Nine impenetrable particles of unequal masses

Point particles of masses 1, 2, 4, 6, 1, 1, 4, 1 and 4 keep that order in a hard box of length 1. H = −Σ(1/mᵢ)∂ᵢ², and ψ vanishes at every contact, so this is a billiard in a 9-simplex. Bound its ground energy E, in units of π².

Bounds are rounded outwards (lower ones down, upper ones up). Percentages come from the printed bounds.

Equal masses m are free fermions with E = 285/m, and adding mass lowers E, so 95/2 ≤ E ≤ 285.

Let s₀, …, s₉ be the gaps. Their product φ is positive, and its local energy Hφ/φ, whose minimum is a lower bound (Barta), is 2/(s₀s₁) + 1/(s₁s₂) + 1/(2s₂s₃) + 1/(3s₃s₄) + 2/(s₄s₅) + 2/(s₅s₆) + 1/(2s₆s₇) + 2/(s₇s₈) + 1/(2s₈s₉). Apply AM–GM with the weights (8, 4, 4, 2, 7, 7, 2, 7, 4)/45. The resulting monomial is least at s = (8, 12, 8, 6, 9, 14, 9, 9, 11, 4)/90, so π²E ≥ 8×45³/(4⁴·6⁶·7²¹·8³⁰·9²⁷·11¹¹·12¹⁴·14¹⁴·16⁸)^(1/45), or E ≥ 95.76.

Dropping the kinetic energy of every (k + 1)-th particle turns it into a wall that may stand anywhere. A block between walls costs e/length², and by Hölder the blocks together cost at least (Σ∛e)³. Unequal blocks are triangles and tetrahedra, certified by finite elements. Their e and all cube roots are rounded down.

k | frozen particles | blocks' masses and e | cost
1 | 1, 3, 5, 7, 9 | (2) 1/2; (6) 1/6; (1) 1; (1) 1 | (0.793 + 0.550 + 1 + 1)³ ≥ 37.36
1 | 2, 4, 6, 8 | (1) 1; (4) 1/4; (1) 1; (4) 1/4; (4) 1/4 | (1 + 0.629 + 1 + 0.629 + 0.629)³ ≥ 58.72
2 | 1, 4, 7 | (2, 4) 1.821; (1, 1) 5; (1, 4) 2.812 | (1.221 + 1.709 + 1.411)³ ≥ 81.80
2 | 2, 5, 8 | (1) 1; (4, 6) 1.031; (1, 4) 2.812; (4) 1/4 | (1 + 1.010 + 1.411 + 0.629)³ ≥ 66.43
2 | 3, 6, 9 | (1, 2) 3.643; (6, 1) 2.475; (4, 1) 2.812 | (1.538 + 1.352 + 1.411)³ ≥ 79.56
3 | 1, 5, 9 | (2, 4, 6) 4.058; (1, 4, 1) 10.34 | (1.595 + 2.178)³ ≥ 53.71
3 | 2, 6 | (1) 1; (4, 6, 1) 5.857; (4, 1, 4) 6.027 | (1 + 1.802 + 1.819)³ ≥ 98.67
3 | 3, 7 | (1, 2) 3.643; (6, 1, 1) 8.718; (1, 4) 2.812 | (1.538 + 2.058 + 1.411)³ ≥ 125.5
3 | 4, 8 | (1, 2, 4) 7.518; (1, 1, 4) 9.474; (4) 1/4 | (1.958 + 2.115 + 0.629)³ ≥ 103.9

Each particle moves in k of its k + 1 rows, so E ≥ 37.36 + 58.72 ≥ 96.08, E ≥ (81.80 + 66.43 + 79.56)/2 ≥ 113.8 and E ≥ (53.71 + 98.67 + 125.5 + 103.9)/3 ≥ 127.2. From above, try Πsᵃ, with a power a for each gap.

gap | adjacent Σ1/m | a | Σ(1/m)/(2a − 1) | mean s
s₀ | 1 | 3/2 | 1/2 | 4/38 = 0.105
s₁ | 1 + 1/2 = 3/2 | 3/2 | 3/4 | 4/38 = 0.105
s₂ | 1/2 + 1/4 = 3/4 | 5/4 | 1/2 | 3.5/38 = 0.092
s₃ | 1/4 + 1/6 = 5/12 | 1 | 5/12 | 3/38 = 0.079
s₄ | 1/6 + 1 = 7/6 | 3/2 | 7/12 | 4/38 = 0.105
s₅ | 1 + 1 = 2 | 7/4 | 4/5 | 4.5/38 = 0.118
s₆ | 1 + 1/4 = 5/4 | 3/2 | 5/8 | 4/38 = 0.105
s₇ | 1/4 + 1 = 5/4 | 3/2 | 5/8 | 4/38 = 0.105
s₈ | 1 + 1/4 = 5/4 | 3/2 | 5/8 | 4/38 = 0.105
s₉ | 1/4 | 1 | 1/4 | 3/38 = 0.079

With Σ(2a + 1) = 38 and the fourth column's sum, Dirichlet's integral gives π²E ≤ 37×36×(227/40)/4. A polynomial factor improves on it:

degree | terms | E ≤ | excess over 127.2 | time
0 | 1 | 191.5 | 51% | 6 ms
1 | 10 | 188.7 | 48% | 7 ms
2 | 55 | 173.0 | 36% | 10 ms
3 | 220 | 168.9 | 33% | 0.1 s

So 127.2 ≤ E ≤ 168.9, where the lower bound is that of k = 3. The last trial state has the mean gaps (0.099, 0.112, 0.091, 0.077, 0.106, 0.127, 0.108, 0.107, 0.107, 0.066).